O(3) quantum rotors on the face-centred cubic lattice

Each site of the infinite face-centred cubic lattice has a unit vector n with 3 components, whose squared angular momentum L² has levels l(l + 1). A site has 12 neighbours.
H = ½ Σ L_i² − Σ_⟨ij⟩ n_i·n_j.
Bound the ground-state energy per site, e.

Bounds are rounded outwards (lower ones down, upper ones up). Gaps come from the printed bounds.

Write the coupling as −6n·γn, where the matrix γ has 1/12 on bonds. Then −1 ≤ γ ≤ 1, and dropping L² gives e ≥ −6. Next give each bond the share |γ_ij| of its ends' kinetic energy. Its ground state is rotation invariant, and there it is |γ_ij| times the pendulum L² − 12 cos θ, with cos θ = n_i·n_j, which is tridiagonal on the zonal harmonics C_l, since cos θ C_l = ((l + 1)C_(l+1) + l C_(l−1))/(2l + 1). Its off-diagonal entries are negative, so putting any positive numbers in place of the C_l bounds it by the least ratio of a row's value to its C_l. Successive ratios C_l/C_(l−1) = 0.635, 0.415, 0.283, 0.202, 0.176, 1, 1, … give at least −7.62. The shares add up to ½ per site, so e ≥ −3.810.

Completing a square gives L_i² ≥ div F_i − F_i² for any tangent field F_i. For a matrix B = b(γ), let F_i be the part of (Bn)_i tangent to the sphere, and s = n_i·(Bn)_i. Then L_i² ≥ 2(B_ii − s) + s² − (Bn)_i², and s² − 2s ≥ −1. What is left of H is a quadratic form in unit vectors, which its extreme eigenvalue bounds, so
e ≥ tr b − 1/2 − ½ max(b² + 12γ),
with the trace taken per site and the maximum over −1 ≤ γ ≤ 1. Closed walks give tr γ² = 12/12² = 1/12, tr γ³ = 48/12³ = 1/36, tr γ⁴ = 540/12⁴, tr γ⁵ = 4320/12⁵ and tr γ⁶ = 42240/12⁶, while tr γ = 0.
b = 2.74 − 2.19γ has tr b = 2.74 and b² + 12γ = 7.5076 − 0.0012γ + 4.7961γ² ≤ 12.305, so e ≥ −3.913.
b = 3.46 − 1.9γ − 1.44γ² has tr b = 3.34 and b² + 12γ = 11.9716 − 1.148γ − 6.3548γ² + 5.472γ³ + 2.0736γ⁴ ≤ 12.021, so e ≥ −3.171.
b = 3.46 − 1.77γ − 0.99γ² − 0.65γ³ has tr b ≈ 3.35944 and b² + 12γ = 11.9716 − 0.2484γ − 3.7179γ² − 0.9934γ³ + 3.2811γ⁴ + 1.287γ⁵ + 0.4225γ⁶ ≤ 12.003, so e ≥ −3.143.
The spherical model's b = √(12 − 12γ) has tr b ≥ 3.4132 by Gauss quadrature, so e ≥ −3.087, which is the spin-wave energy less 1/2.

From above, independent rotors with |ψ|² = exp(κ cos θ) have ⟨cos θ⟩ = m(κ) = coth κ − 1/κ and energy ¼κm − 6m². At κ = 6.4, m = 0.8438 and e ≤ −2.921. The bound from a Jastrow state, |ψ|² = exp(−0.41 × potential energy), is only −0.316.

The table collects the lower bounds, by the degree of b. Gaps to −2.921 are relative to the best trial state's |e|, 2.921.
method | e ≥ | gap | seconds
single bonds | −3.810 | 30% | –
degree 1 | −3.913 | 34% | 0.004
degree 2 | −3.171 | 8.6% | 0.005
degree 3 | −3.143 | 7.6% | 0.006
degree 5 | −3.098 | 6.1% | 0.01
degree 8 | −3.089 | 5.8% | 0.06
square root | −3.087 | 5.7% | 0.08
So −3.087 ≤ e ≤ −2.921. Second-order perturbation theory gives −(6 × 1)/6 ≈ −1.000, above a trial state. Spin waves give −6 + 3.413 ≈ −2.59, above a trial state.

With the coupling scaled, and the better lower bound's gap relative to the size of the upper bound:
factor | e ≥ (bonds) | e ≥ (square root) | e ≤ | state | gap
1/8 | −0.1682 | −0.0433 | −0.0138 | Jastrow | 214%
1/4 | −0.548 | −0.294 | −0.181 | product | 62%
1/2 | −1.532 | −1.087 | −0.943 | product | 15%
2 | −8.802 | −7.673 | −7.483 | product | 2.5%
4 | −19.368 | −17.674 | −17.449 | product | 1.3%
16 | −86.52 | −82.85 | −82.52 | product | 0.40%